Interstitial ordering on the honeycomb lattice, with a hard core, V₃ and V₄

The infinite honeycomb lattice consists of the integer points (x, y) with x − y not divisible by 3, with metric R² = x² + xy + y². Each site has an occupation n = 0 or 1, and H = Σ V nᵢnⱼ, counting each pair once, with couplings labelled by symmetry class. No two particles may form a pair of class 1. The particles model guest atoms in one gallery of prismatic sites, ignoring any lower symmetry of the host.

class | R² | example | pairs per site
1 | 1 | (1,0) to (0,1) | 3/2
3 | 4 | (−1,0) to (1,0) | 3/2
4 | 7 | (−2,0) to (0,1) | 3

Bound the least energy per site E₀ at each filling θ from 0 to close packing, for (V₃, V₄) = (1, −1), (−3, 1), (−5, −4), (3, −2) and (4, −1).

With spatial averages θ = ⟨n⟩ and P = ⟨nᵢnⱼ⟩, the energy per site is E = (3/2)V₃P₃ + 3V₄P₄. An inequality that holds in every state of a small cluster can be averaged over all the cluster's symmetry images. That makes it a linear constraint on these moments in any configuration, periodic or not. Below, a, b, c, … are the values on a cluster's sites, in order, and brackets give the classes of their pairs. Coexisting domains of two structures attain the chord between their points (θ, E). Kanamori's method proves a chord to be E₀ by writing E minus the chord as a sum of nonnegative terms.

For (1, −1), E = (3/2)P₃ − 3P₄. A search of periodic cells suggests these structures, with moments (θ, P₃, P₄):
I: the empty lattice; (0, 0, 0); E = 0
II: particles only where x − y ≡ 1, 5 mod 9 (6-site cell); (1/3, 1/9, 2/9); E = −1/2
III: particles only where x − y ≡ 1 mod 3 (2-site cell); (1/2, 0, 0); E = 0

On the 4-site cluster a (1,0), b (2,0), c (3,1), d (0,2) [ab excluded; ad, bc in a further class 2, with R² = 3; bd in 3; ac, cd in 4], the integer N = a+b−c+d has ⟨N⟩ = 2θ and ⟨N²⟩ = 4θ + 2P₃ − 4P₄, so N(N−1) ≥ 0 gives L₁ = θ + P₃ − 2P₄ ≥ 0.
Chord I–II is exact, as E + (3/2)θ = (3/2)L₁ ≥ 0.
On the 5-site cluster a (1,0), b (2,0), c (−1,1), d (0,1), e (0,2) [ab, ad, cd, de excluded; ae, bd in 2; be in 3; bc in 4], L₂ = ⟨2b(1−c)(1−d) + (1−a)(1−b)(1−d)(1−e)⟩ = 1 − 2θ + P₃ − 2P₄ ≥ 0.
Chord II–III is exact, as E − (3θ − 3/2) = (3/2)L₂ ≥ 0.
On (1,0), (0,1) [excluded], L₃ = ⟨(1−a)(1−b)⟩ = 1 − 2θ ≥ 0.
Also 1/2 − θ = (1/2)L₃, so III is close-packed.

So at chemical potential μ the ground state has θ = 1/3 for −3/2 < μ < 3. A linear program at fixed θ also bounds E₀, starting from the range that the one-site moment leaves each term alone (Fréchet's inequalities). The table gives its bound at the θ of II and III as larger clusters are admitted, and the worst gap there, relative to |E| = 1/2 of II.

θ | 1/3 | 1/2 | gap
each term alone (Fréchet) | −1 | −3/2 | 300%
plus L on ≤ 2 sites | −1 | −3/2 | 300%
plus L on ≤ 4 sites | −1/2 | −3/4 | 150%
plus L on ≤ 5 sites | −1/2 | 0 | 0

For (−3, 1), E = −(9/2)P₃ + 3P₄. The candidates are:
I: θ = 0, E = 0
IV: particles only at (0,1), (2,1), with periods (2,2), (−2,4) (8-site 2×2 cell); (1/4, 1/4, 0); E = −9/8
III: θ = 1/2, E = 0

On (−1,0), (1,0) [in class 3], L₄ = ⟨b(1−a)⟩ = θ − P₃ ≥ 0.
Chord I–IV is exact, as E + (9/2)θ = (9/2)L₄ + 3P₄ ≥ 0.
On a (1,0), b (2,0), c (−1,1), d (0,1), e (0,2) [ab, ad, cd, de excluded; ac, bd in 2; be in 3; bc in 4], L₅ = ⟨2b(1−d)(1−e) + (1−a)(1−b)(1−c)(1−d)⟩ = 1 − 2θ − 2P₃ + P₄ ≥ 0.
Chord IV–III is exact, as E − ((9/2)θ − 9/4) = (9/4)L₅ + (3/4)P₄ ≥ 0.
So θ = 1/4 for −9/2 < μ < 9/2.

For (−5, −4), E = −(15/2)P₃ − 12P₄. The candidates are:
I: θ = 0, E = 0
II: θ = 1/3, E = −7/2
V: particles only where 2x − 5y ≡ 1, 2, 5, 13, 16, 17 mod 24 (16-site cell); (3/8, 1/6, 1/6); E = −13/4
VI: particles only at (0,−4), (0,−1), (−4,0), (4,0), (8,0), (0,1), (2,1), (5,1), (1,3), (1,5), (0,7), (1,8), with periods (3,3), (−6,9) (30-site cell); (2/5, 7/45, 7/45); E = −91/30
III: θ = 1/2, E = 0

On a (0,−1), b (1,0), c (2,0), d (0,1) [bc, bd excluded; ab, cd in 2; ad in 3; ac in 4], N = b+c+d−a has ⟨N⟩ = 2θ and ⟨N²⟩ = 4θ − 2P₃ − 2P₄, so N(N−1) ≥ 0 gives L₆ = θ − P₃ − P₄ ≥ 0.
Chord I–II is exact, as E + (21/2)θ = (3/2)L₁ + 9L₆ ≥ 0.
On a (0,−1), b (1,−1), c (3,−1), d (−1,0), e (1,0), f (2,0), g (−1,1), k (0,1), l (0,2), m (1,2), add these lines, whose means follow the arrows:
  2m + d − (c + e + f) → 0
  bc − (ak + bg + de + em) → −3P₃
  af − (bl + cm + dl + gm) → −3P₄
  bf + ce + eg + el + gl − (ag + bk + dk + fm + km) → 0, in class 2
  ac − al → 0, in a further class 5, with R² = 9
Over 132 allowed states the least sum is −1, so L₇ = 1 − 3P₃ − 3P₄ ≥ 0.
On the sites of L₇, add:
  2m + d − (a + e + k) − 2(b + c) → −4θ
  2bc − (ak + bg + de) − 2em → −3P₃
  −2(cm + dl + fg) → −6P₄
  2(bf + ce) − (ae + dk) − 2fm → 0, in class 2
  2ac − 2df → 0, in class 5
Over 132 allowed states the least sum is −3, so L₈ = 3 − 4θ − 3P₃ − 6P₄ ≥ 0.
Chord II–V is exact, as E − (6θ − 11/2) = L₇ + (3/2)L₈ ≥ 0.
On a (0,−1), b (1,−1), c (−1,0), d (1,0), e (2,0), f (−1,1), g (0,1), k (2,1), l (−2,2), m (0,2), add:
  3a + 2(k + m) + c − 2(e + f + l) − 3(d + g) → −4θ
  −(ag + bf + cd) − 2em → −5P₃
  2(dl + ef) − 2(ae + al + bk + cm) → −4P₄
  2(df + eg + gl) − (ad + cg) − 2(af + km) → 0, in class 2
  2el − 2ak → 0, in a further class 6, with R² = 12
Over 140 allowed states the least sum is −3, so L₉ = 3 − 4θ − 5P₃ − 4P₄ ≥ 0.
Chord V–VI is exact, as E − ((26/3)θ − 13/2) = (5/3)L₈ + (1/2)L₉ ≥ 0.
On a (2,−3), b (0,−2), c (2,−2), d (0,−1), e (1,−1), f (3,−1), g (4,−1), k (1,0), l (2,0), m (−1,1), o (0,1), p (2,1), r (3,1), s (−2,2), t (0,2), u (−1,3), add:
  −(a + b + g + r + s + u) − 6(e + l + o) − 14k → −38θ
  −(ad + bc + fr + gp + mu + st) − 4(cl + do + ef + em + lt + op) → −30P₃
  2(cd + ck + dk + fk + fp + km + kp + kt + mt) + ae + be + gl + lr + os + ou − 2(ab + gr + su) − 6(cf + dm + pt) → 0, in class 2
  2(ag + bs + ru) − 2(ct + dp + fm) → 0, in class 6
Over 2,926 allowed states the least sum is −20, so L₁₀ = 10 − 19θ − 15P₃ ≥ 0.
Chord VI–III is not proved: E − ((91/3)θ − 1027/66) = (433/66)L₂ + (37/33)L₅ + (26/33)L₁₀ ≥ 0 falls 13/33 short, at moments (5/11, 1/11, 1/11) for which no structure was found.
So θ = 1/3 for −21/2 < μ < 6 and θ = 3/8 for 6 < μ < 26/3. This leaves out the structures next to an unproved chord.

For (3, −2), E = (9/2)P₃ − 6P₄. The candidates are:
I: θ = 0, E = 0
VII: particles only where 2x + 7y ≡ 1, 2, 10, 13, 26, 29 mod 36 (24-site cell); (1/4, 0, 1/8); E = −3/4
II: θ = 1/3, E = −5/6
VIII: particles only at (2,−3), (0,−2), (3,−2), (1,−1), (4,−1), (−8,0), (−1,0), (2,0), (5,0), (−7,1), (0,1), (6,1), (−6,2), (−2,2), (3,2), (1,3), (−1,4), (2,4), (0,5), (1,6), (0,8), (1,9), with periods (5,5), (9,−9) (60-site cell); (11/30, 1/45, 2/15); E = −7/10
III: θ = 1/2, E = 0

Chord I–VII is exact, as E + 3θ = 3L₁ + (3/2)P₃ ≥ 0.
On a (0,−1), b (1,−1), c (3,−1), d (−1,0), e (1,0), f (2,0), g (−1,1), k (0,1), l (2,1), m (0,2), o (1,2), add:
  5c + 3b + 2m − 2(d + k + l + o) → 2θ
  4bg + 3kl + 2(ak + de + eo + fm) + bc → 16P₃
  −2(af + dm + fg) − 3(bl + ck + co) − 5bm → −20P₄
  3(ko + lm) + 2(ag + bd + dk + eg + el + fo) − bk − 2(ae + bf + em) − 3cl − 4(ce + gm) → 0, in class 2
  2ac + cm − 3bo → 0, in class 5
  2do − 2cg → 0, in class 6
  2dl − 2cd → 0, in a further class 7, with R² = 13
Over 194 allowed states the least sum is −2, so L₁₁ = 1 + θ + 8P₃ − 10P₄ ≥ 0.
Chord VII–II is exact, as E − (−θ − 1/2) = (1/2)L₁ + (1/2)L₁₁ ≥ 0.
On a cluster of 11 sites, optimized weights (not listed), checked on all 223 allowed states, give L₁₂ = 9 − 16θ + 19P₃ − 26P₄ ≥ 0.
On a (2,−2), b (3,−2), c (0,−1), d (4,−1), e (−1,0), f (1,0), g (2,0), k (4,0), l (0,1), m (2,1), o (−2,2), p (0,2), r (1,2), s (3,2), t (−2,3), u (2,3), v (−1,4), w (0,4), add:
  2(a + b + c + d + e + k + o + s + t + u + v + w) − 10(f + g + l + m + p + r) → −36θ
  6(fr + gp + lm) + 4(ag + bf + cl + dm + ef + gk + lt + mu + op + pw + rs + rv) → 66P₃
  −(ad + ae + bc + bk + co + ds + et + ku + ov + sw + tw + uv) − 4(al + bm + cg + df + ep + fo + gs + kr + lv + mw + pu + rt) → −60P₄
  4(fm + fp + gl + gr + lr + mp) − 4(ac + bd + eo + ks + tv + uw) → 0, in class 2
  2(ak + be + ct + du + ow + sv) − (ap + br + cm + dl + er + fs + fv + go + gw + kp + lu + mt) → 0, in class 6
Over 13,122 allowed states the least sum is −20, so L₁₃ = 10 − 18θ + 33P₃ − 30P₄ ≥ 0.
Chord II–VIII is not proved: E − (4θ − 79/36) = (5/12)L₂ + (1/6)L₁₂ + (1/36)L₁₃ ≥ 0 falls 1/36 short.
Chord VIII–III is not proved: E − ((21/4)θ − 43/16) = (33/16)L₂ + (1/16)L₁₃ + (3/8)P₃ ≥ 0 falls 1/16 short, at moments (5/12, 0, 1/12) for which no structure was found.
So θ = 1/4 for −3 < μ < −1. This leaves out the structures next to an unproved chord. At θ = 1/3 the linear program's bound, with Fréchet's inequalities always kept, drops from −5/6 to −27/32 without L₁₁. No other single L matters there.

For (4, −1), E = 6P₃ − 3P₄. The candidates are:
I: θ = 0, E = 0
VII: θ = 1/4, E = −3/8
IX: particles only where 13x − y ≡ 1, 4, 8, 16, 20, 26, 31, 37, 41, 49, 53, 56 mod 60 (40-site cell); (3/10, 0, 1/8); E = −3/8
X: particles only at (1,−4), (2,−3), (0,−2), (3,−2), (1,−1), (4,−1), (−1,0), (2,0), (−4,1), (0,1), (5,1), (−2,2), (3,2), (1,3), (4,3), (−1,4), (2,4), (0,5), (3,5), (1,6), with periods (−5,10), (11,−4) (60-site cell); (1/3, 0, 7/60); E = −7/20
XI: particles only at (2,−8), (0,−7), (3,−7), (1,−6), (4,−3), (0,−2), (1,−1), (−8,0), (−1,0), (2,0), (7,0), (10,0), (−7,1), (−3,1), (0,1), (3,1), (8,1), (11,1), (−2,2), (4,2), (−8,3), (2,3), (−6,4), (−1,4), (3,4), (1,5), (0,7), (1,8), (0,11), (1,12), with periods (5,5), (12,−12) (80-site cell); (3/8, 0, 1/10); E = −3/10
III: θ = 1/2, E = 0

Chord I–VII is exact, as E + (3/2)θ = (3/2)L₁ + (9/2)P₃ ≥ 0.
On a (1,−1), b (1,0), c (2,0), d (4,0), e (0,1), f (2,1), g (3,1), k (0,2), l (−1,3), m (1,3), add:
  2(a + m) + l − (b + c + d + e + k) → 0
  2(ck + ef) + cd + gm + lm → 7P₃
  −(af + ak + bl + fl) − 2(cm + em) → −8P₄
  3ce + bf + bk + fk − (ac + ae + el + km) − 2fm → 0, in class 2
  bd + dm − (bm + cl) → 0, in class 5
  dk − ag → 0, in class 6
  de − ad → 0, in class 7
Over 190 allowed states the least sum is −1, so L₁₄ = 1 + 7P₃ − 8P₄ ≥ 0.
Chord VII–IX is exact, as E + 3/8 = (3/8)L₁₄ + (27/8)P₃ ≥ 0.
On a cluster of 22 sites, optimized weights (not listed), checked on all 49,136 allowed states, give L₁₅ = 4 − 5θ + 28P₃ − 20P₄ ≥ 0.
Chord IX–X is exact, as E − ((3/4)θ − 3/5) = (3/20)L₁₅ + (9/5)P₃ ≥ 0.
Chord X–XI is not proved: E − ((6/5)θ − 27/35) = (3/70)L₁₃ + (3/35)L₁₅ + (153/70)P₃ ≥ 0 falls 3/140 short.
Chord XI–III is not proved: E − ((12/5)θ − 5/4) = (3/4)L₂ + (1/20)L₁₃ + (18/5)P₃ ≥ 0 falls 1/20 short, at moments (5/12, 0, 1/12) for which no structure was found.
So θ = 1/4 for −3/2 < μ < 0 and θ = 3/10 for 0 < μ < 3/4. This leaves out the structures next to an unproved chord.

The searches whose results were kept took 5 s.